Frustrating spins 1/2 and 5/2 on a triangle with a dangling site

Site 1 has spin s = 5/2; sites 2, 3, 4 have spin s = 1/2. H = Σ J Sᵢ·Sⱼ over 4 bonds:
J = 1 on 1–2, 2–3
J = −1 on 3–4
J = x on 1–3
As x rises from 0, bound the first point x* at which the ground state's total spin changes.

Bounds are rounded outwards (lower ones down, upper ones up), and the intercepts and slopes of the states' lines are rounded up. Percentages come from the printed bounds.

Write H = A + xB. For x ≤ 0, Lieb–Mattis applies to the sublattices {1,3,4} and {2}, of spins 5/2 + 2×1/2 = 7/2 and 1/2, so S = 3. Let E be the lowest energy with S = 3, and F that of the other 3 sectors. Certified diagonalization (<0.1 s) gives, at x = 0:
S | multiplets | energy ≥ | slope ⟨B⟩ ≤
1 | 1 | −1.751 | −1.749
2 | 3 | −2.018 | 0.221
3 | 3 | −2.241 | 1.250
4 | 1 | 1.249 | 1.251

Split B into solvable pieces:
  S₁·S₃ ≥ −(1/2)×(5/2 + 1) = −1.75
So B ≥ −1.75. By Weyl, F ≥ −2.018 − 1.75x while E's state at x = 0 gives E ≤ −2.24 + 1.25x, so x* ≥ 0.222/3 ≥ 0.0740.

E and F are concave, so they lie above their chords and below their states' lines ⟨A⟩ + x⟨B⟩. The spin holds while one of E's lines is under F's chords, and has changed once one of F's lines is under E's chords. A coarse scan first finds the spin changed at x = 0.5, so start there.
x = 0.5: E ≥ −1.617 with line −2.24 + 1.247x, and F ≥ −2.626 (S = 1) with line −1.749 − 1.749x.
  −2.24 + 1.247x minus F's chord is −0.222 at 0 and 1.0095 at 0.5, so x* ≥ 0.5×0.222/1.2315 ≥ 0.090.
  −1.749 − 1.749x minus E's chord is 0.492 at 0 and −1.0065 at 0.5, so x* ≤ 0.5×0.492/1.4985 ≤ 0.165.
x = 0.13: E ≥ −2.079 with line −2.24 + 1.249x, and F ≥ −2.026 (S = 2) with line −1.978 − 0.362x.
  [0, 0.13] is safe: at worst, at 0.13, −2.077 < −2.026.
  −2.24 + 1.247x minus F's chord is −0.05189 at 0.13 and 1.0095 at 0.5, so x* ≥ 0.13 + 0.37×0.05189/1.06139 ≥ 0.148.
  −1.978 − 0.362x minus E's chord is 0.05394 at 0.13 and −0.542 at 0.5, so x* ≤ 0.13 + 0.37×0.05394/0.59594 ≤ 0.164.
x = 0.17: E ≥ −2.0286 with line −2.2408 + 1.2487x, and F ≥ −2.0476 (S = 1) with line −1.7499 − 1.7499x.
  −2.2408 + 1.2487x minus F's chord is −0.052469 at 0.13 and 0.019079 at 0.17, so x* ≥ 0.13 + 0.04×0.052469/0.071548 ≥ 0.1593.
  −1.978 − 0.362x minus E's chord is 0.05394 at 0.13 and −0.01094 at 0.17, so x* ≤ 0.13 + 0.04×0.05394/0.06488 ≤ 0.1633.
x = 0.161: E ≥ −2.0398 with line −2.2408 + 1.2487x, and F ≥ −2.0388 (S = 2) with line −1.9575 − 0.5043x.
  [0.13, 0.161] is safe: at worst, at 0.161, −2.0397 < −2.0388.
  −2.2408 + 1.2487x minus F's chord is −0.0009593 at 0.161 and 0.019079 at 0.17, so x* ≥ 0.161 + 0.009×0.0009593/0.0200383 ≥ 0.1614.
  −1.9575 − 0.5043x minus E's chord is 0.0011077 at 0.161 and −0.014631 at 0.17, so x* ≤ 0.161 + 0.009×0.0011077/0.0157387 ≤ 0.1617.

So 0.1614 ≤ x* ≤ 0.1617. The width is 0.19% of the lower end, and Weyl's bound reached 46% of that end. To first order in x, S = 1 would cross at (−1.751 + 2.241)/(1.25 + 1.749) ≈ 0.163. Classical spins start to cant near 0.167. Further diagonalization finds a ground state with S = 2 at x = 0.162; S = 1 at x = 0.5, 1, 1.5, 2, 3, 5 and 10.